Entropy of the four-colouring problem on the deltoidal trihexagonal lattice

The infinite deltoidal trihexagonal lattice has sites A to F in each cell (x,y). The bonds are A–B, A–C, A–F(0,−1), B–D(−1,0), B–E, B–E(0,−1), C–D, C–E, C–E(1,−1), D–F, E–F, E–F(−1,0) and their translates, where a bare letter means cell 0. Each site has one of the colours a, b, c, d, and δᵢⱼ is 1 for equal colours and 0 otherwise. The Boltzmann weight has a factor (1 − δᵢⱼ) for each bond. Z sums these weights on a box of N sites with free boundaries. Bound p = lim (ln Z)/N, the entropy per site.

Bounds are rounded outwards (lower ones down, upper ones up). Gaps and percentages come from the printed numbers.

Give the states a, b, c, d independent probabilities (0, 1/2, 0, 1/2) on A, D and E; (1/2, 0, 1/2, 0) on B, C and F, which breaks no exclusion. No state has an entropy above p, so p ≥ 0.6931.

Order the sites by y, then x, then letter, and write the weight as a product of one factor W per site, which depends on that site and on a few earlier ones, its shield. Summing over the last site turns its W into a number R(shield), and so on backwards, so each site multiplies Z by between min R and max R. Moving a positive factor from some sites in one W to their translates in another leaves p unchanged, and can make R more even. Each site is numbered 0, and its shield 1, 2, … is the first k of its list, but always includes those before the semicolon, with which it interacts.
A: F(0,−1); E(1,−1), D(−1,0), E(0,−1), F(−1,0), F(1,−1), E(2,−1)
B: A, D(−1,0), E(0,−1); F(−1,0), E(1,−1), E(−1,0), E(2,−1)
C: A, E(1,−1); F(−1,0), B, F(1,−1), E(2,−1), E(−1,0)
D: C; E(1,−1), F(−1,0), B, F(1,−1), E(2,−1), E(3,−1)
E: C, B, F(−1,0); D, E(−1,0), E(2,−1), E(1,−1)
F: E, D; E(2,−1), E(1,−1), F(1,−1), E(3,−1), F(2,−1)
Shield states are listed up to permuting the colours. States that break an exclusion within the shield cannot occur, and are left out.

With nothing moved, only the sites that interact with site 0 matter.
A: W = (1 − δ₀₁), and R = 3 always.
B: W = (1 − δ₀₁)(1 − δ₀₂)(1 − δ₀₃), so R(aaa) = 3, R(aab) = R(aba) = R(abb) = 2, R(abc) = 1.
C: W = (1 − δ₀₁)(1 − δ₀₂), so R(aa) = 3, R(ab) = 2.
D: W = (1 − δ₀₁), and R = 3 always.
E: W = (1 − δ₀₁)(1 − δ₀₂)(1 − δ₀₃), so R(aaa) = 3, R(aab) = R(aba) = R(abb) = 2, R(abc) = 1.
F: W = (1 − δ₀₁)(1 − δ₀₂), so R(aa) = 3, R(ab) = 2.
Hence 3 × 1 × 2 × 3 × 1 × 2 ≤ e^(6p) ≤ 3 × 3 × 3 × 3 × 3 × 3, and 0.597 ≤ p ≤ 1.099.

At k = 2, move factors from 2,3 of B to 0,2 of D and 1,2 of C to 0,2 of A.
A: With the exclusion already obeyed on 1–2, W = (1 − δ₀₁) · (3/2)^δ₀₂, and R = 3/2 + 2 = 7/2 always.
B: W = (1 − δ₀₁)(1 − δ₀₂)(1 − δ₀₃) · (2/3)^δ₂₃, so R(aaa) = R(aab) = R(aba) = 3×2/3 = 2, R(abb) = 2×2/3 = 4/3, R(abc) = 1.
C: W = (1 − δ₀₁)(1 − δ₀₂) · (2/3)^δ₁₂, and R = 3×2/3 = 2 always.
D: With the exclusion already obeyed on 1–2, W = (1 − δ₀₁) · (3/2)^δ₀₂, and R = 3/2 + 2 = 7/2 always.
E: W = (1 − δ₀₁)(1 − δ₀₂)(1 − δ₀₃), so R(aaa) = 3, R(aab) = R(aba) = R(abb) = 2, R(abc) = 1.
F: W = (1 − δ₀₁)(1 − δ₀₂), so R(aa) = 3, R(ab) = 2.
Hence 7/2 × 1 × 2 × 7/2 × 1 × 2 ≤ e^(6p) ≤ 7/2 × 2 × 2 × 7/2 × 3 × 3, and 0.648 ≤ p ≤ 1.015.

At k = 4, move factors from 3,4 of A to 0,2 of D; 1,2 of B to 0,3 of A; 1,3 of B to 0,4 of A; 2,3 of B to 0,2 of D; 1,2 of C to 0,2 of A; 2,3 of E to 0,4 of B and 1,2 of F to 0,4 of E.
A: With the exclusion already obeyed on 1–2 and 1–4, W = (1 − δ₀₁) · (5/6)^δ₃₄ · (3/2)^(δ₀₂ + δ₀₃ + δ₀₄), so R(abab) = 9/4 + 2 = 17/4, R(abac) = 2×3/2 + 1 = 4, R(abbb) = 45/16 + 2×5/6 = 215/48, R(abbc) = R(abcb) = 9/4 + 3/2 + 1 = 19/4, R(abcc) = 5/4 + 15/8 + 5/6 = 95/24, R(abcd) = 3×3/2 = 9/2.
B: With the exclusion already obeyed on 2–4, W = (1 − δ₀₁)(1 − δ₀₂)(1 − δ₀₃) · (2/3)^(−δ₀₄ + δ₁₂ + δ₁₃ + δ₂₃), so R(aaab) = 4/9 + 2×8/27 = 28/27, R(aabb) = R(abaa) = R(abba) = 2×2/3 = 4/3, R(aabc) = R(abac) = R(abbc) = 1 + 2/3 = 5/3, R(abca) = R(abcc) = 1, R(abcd) = 3/2.
C: With the exclusion already obeyed on 1–4, W = (1 − δ₀₁)(1 − δ₀₂) · (2/3)^δ₁₂, and R = 3×2/3 = 2 always.
D: With the exclusion already obeyed on 1–2, W = (1 − δ₀₁) · (6/5)^δ₀₂ · (3/2)^δ₀₂, and R = 9/5 + 2 = 19/5 always.
E: With the exclusion already obeyed on 1–4, W = (1 − δ₀₁)(1 − δ₀₂)(1 − δ₀₃) · (2/3)^(−δ₀₄ + δ₂₃), so R(aaab) = 7/3, R(aabb) = R(abab) = 2, R(aabc) = R(abac) = 3/2 + 1 = 5/2, R(abbb) = 4/3, R(abbc) = 5/3, R(abcb) = R(abcc) = 1, R(abcd) = 3/2.
F: W = (1 − δ₀₁)(1 − δ₀₂) · (2/3)^δ₁₂, and R = 3×2/3 = 2 always.
Hence 95/24 × 1 × 2 × 19/5 × 1 × 2 ≤ e^(6p) ≤ 19/4 × 5/3 × 2 × 19/5 × 5/2 × 2, and 0.682 ≤ p ≤ 0.952.

Next, arbitrary moved factors are optimized for each side separately, the lower one by a local search. The upper bound is then the Markov entropy decomposition, which replaces the entropy per site by that of a site given its shield. Gaps are relative to Δ ≈ 0.851, the midpoint of the best bounds.
k | shield states | p ≥ | p ≤ | gap/Δ | time
1 | 16 | 0.706 | 1.099 | 46% | 0.1 s
2 | 16 | 0.706 | 1.015 | 36% | 0.3 s
3 | 26 | 0.752 | 0.980 | 27% | 0.3 s
4 | 62 | 0.795 | 0.891 | 11% | 0.5 s
5 | 159 | 0.823 | 0.875 | 6.1% | 1 s
6 | 503 | 0.830 | 0.866 | 4.2% | 7 s
7 | 1,575 | 0.842 | 0.860 | 2.1% | 2 s

The Bethe approximation, 0.8133, lies 3.4% of Δ below the best lower bound. At k = 6, the upper bound is 1.099 with nothing moved, no better with one-site factors, 0.895 with pairs, 0.873 with triples and 0.866 with four-site factors, as with all factors.